Exactly solvable pieces for the SU(3) Heisenberg model on the triangular kagome lattice, J = (1, 2/3)

SU(3) spins, each with three colours, sit on the infinite triangular kagome lattice (a kagome lattice with a small triangle set into each triangle). Its 2D cell has nine sites (A1 to A3, B1 to B6), and B5(0,−1) is B5 shifted by (0,−1) cells. Each cell's 18 bonds form two symmetry classes:
class 1, J₁ = 1: A1–B1, A1–B3, A1–B5(0,−1), A1–B6(0,−1), A2–B1, A2–B2, A2–B4, A2–B5, A3–B2, A3–B3, A3–B4(−1,0), A3–B6(−1,0) (making a connected net)
class 2, J₂ = 2/3: B1–B2, B1–B3, B2–B3, B4–B5, B4–B6, B5–B6 (making triangles)
H = Σ J Pᵢⱼ counts each bond once, and Pᵢⱼ swaps two sites' colours. Bound the ground-state energy per site, e.

Decimal bounds are rounded outwards (lower ones down, upper ones up). Gaps and percentages come from the printed numbers.

Let pₖ be the mean of ⟨P⟩ over class k. The classes have 4/3 and 2/3 bonds per site, so e = (4/3)p₁ + (4/9)p₂. An operator inequality on a small piece, averaged over its symmetry copies, constrains p₁ and p₂ in any state. Minimizing e under such constraints gives a lower bound. A piece's sites are numbered as listed. The sum C of all swaps within a set equals Σ (column − row) over the boxes of its Young diagram, which has at most three rows, and subsets' diagrams combine by the Littlewood–Richardson rule. Diagrams are given by row lengths, in the order of the C terms.

Single bonds allow −1 ≤ p₁, p₂ ≤ 1, so e ≥ −16/9, with the optimum p = (−1, −1).

Stars.
(a) On the four-arm star {A1, B1, B3, B5(0,−1), B6(0,−1)}, P₁₂+P₁₃+P₁₄+P₁₅ = C(1…5) − C(2…5) has minimum −2, at [2,2,1] [2,2] (C = −2, 0) and [3,1,1] [3,1] (C = 0, 2), and next −1, at [4,1] [4] (C = 5, 6). Its four bonds of class 1 give 4p₁ ≥ −2, which the last optimum's −4 violates.
(b) The four-arm star {B1, A1, A2, B2, B3} has the levels of (a). Its bonds 1–2, 1–3 (class 1) and 1–4, 1–5 (class 2) give 2p₁ + 2p₂ ≥ −2, which the last optimum's −4 violates.
By (a) and (b), e = (2/9)(4p₁) + (2/9)(2p₁ + 2p₂) ≥ −4/9 − 4/9 = −8/9, now at p = (−1/2, −1/2).

Simplices gain nothing, as p = (−1/2, −1/2) still satisfies both inequalities kept for these pieces: 2p₁ + p₂ ≥ −3, from equal weights on the triangle {A2, B1, B2}; and 3p₂ ≥ −3, from equal weights on the triangle {B1, B2, B3}.

Complete multipartite pieces.
(c) On the square {A1, B2, B1, B3} (opposite corners first), P₁₃+P₁₄+P₂₃+P₂₄ = C(1…4) − C(3,4) − C(1,2) has minimum −2, at [2,1,1] [2] [1,1] (C = −2, 1, −1) and [2,2] [2] [2] (C = 0, 1, 1), up to swapping like groups of sites, and next 0, for example at [2,1,1] [1,1] [1,1] (C = −2, −1, −1). Its bonds 1–3, 1–4 (class 1) and 2–3, 2–4 (class 2) give 2p₁ + 2p₂ ≥ −2, which the last optimum's −2 just meets.
They gain nothing, as p = (−1/2, −1/2) still satisfies the one inequality kept for these pieces.

Pieces with weighted inner bonds gain nothing, as p = (−1/2, −1/2) still satisfies all 14 inequalities kept for these pieces, which aren't listed here.

Trial states give upper bounds.
A group of n sites, antisymmetrized in n colours, has P = −1 inside. Between groups of n and m sites with s colours in common, ⟨P⟩ = s/(nm).
Colour {A1, B1, B3} with 1,2,3, {A2, B4, B5} with 1,2,3 and {A3, B2, B6(−1,0)} with 1,2,3, and repeat in every cell. Then p₁ = (6 × (−1) + 6 × 1/3)/12 = −1/3 and p₂ = (2 × (−1) + 4 × 1/3)/6 = −1/9, so e ≤ −40/81 < −0.4938.
Random colours have e = 16/27, and the trial state gains 88/81 on that.

Each row keeps the pieces above it, except in the last column. Gaps run from the exact fractions above to the −40/81 of the trial state, relative to that gain.
pieces added | inequalities kept for these pieces (the strongest for each left side) | e ≥ | gap | e ≥ from these and single bonds
single bonds | 4 | −1.7778 | 118% | −1.7778
stars | 5 | −0.8889 | 36% | −0.8889
simplices | 2 | −0.8889 | 36% | −1.7778
complete multipartite pieces | 1 | −0.8889 | 36% | −1.3334
pieces with weighted inner bonds | 14 | −0.8889 | 36% | −1.2593
The last column also rests on:
  4p₁ − p₂ ≥ −3, from weights 2 (1–2, 1–3) and −1 (2–3) on the triangle {A1, B1, B3}
  4p₁ + 5p₂ ≥ −5, from weights 3 (2–3, 2–4) and 1 (1–2, 1–3, 1–4) on the braced square {B1, B3, A1, B2}
  for complete multipartite pieces, e = (8/9)p₁ + (2/9)(2p₁ + 2p₂) ≥ −8/9 − 4/9 = −4/3
  for pieces with weighted inner bonds, e = (11/54)(4p₁ − p₂) + (7/54)(4p₁ + 5p₂) ≥ −11/18 − 35/54 = −34/27
Of the inequalities kept in all rows together, 15 aren't printed above, as no bound in the table needs them.

So −0.8889 ≤ e ≤ −0.4938. The trial state leaves slack 2/3 in (a) and 10/9 in (b). Multiplied by 2/9 and 2/9, that is 37.5% and 62.5% of the gap of 32/81. With e ≤ −40/81, single bonds and the lettered inequalities force −0.500 ≤ p₁ ≤ −0.055; −0.945 ≤ p₂ ≤ 0.389. Separable pairs have p₁ ≥ 0, so there are entangled bonds in class 1.

With unweighted pieces alone, the bound depends on the number of colours as follows:
colours | inequalities that decide | e ≥
2 | 4p₁ ≥ −1 (four-arm star); 2p₁ + p₂ ≥ 0 (triangle) | −1/9
3 | 4p₁ ≥ −2 (four-arm star); 2p₁ + 2p₂ ≥ −2 (four-arm star) | −8/9
4 | 4p₁ ≥ −3 (four-arm star); 2p₁ + 2p₂ ≥ −3 (four-arm star) | −4/3
5, 6 or 8 | p₁ ≥ −1 (bond); p₂ ≥ −1 (bond) | −16/9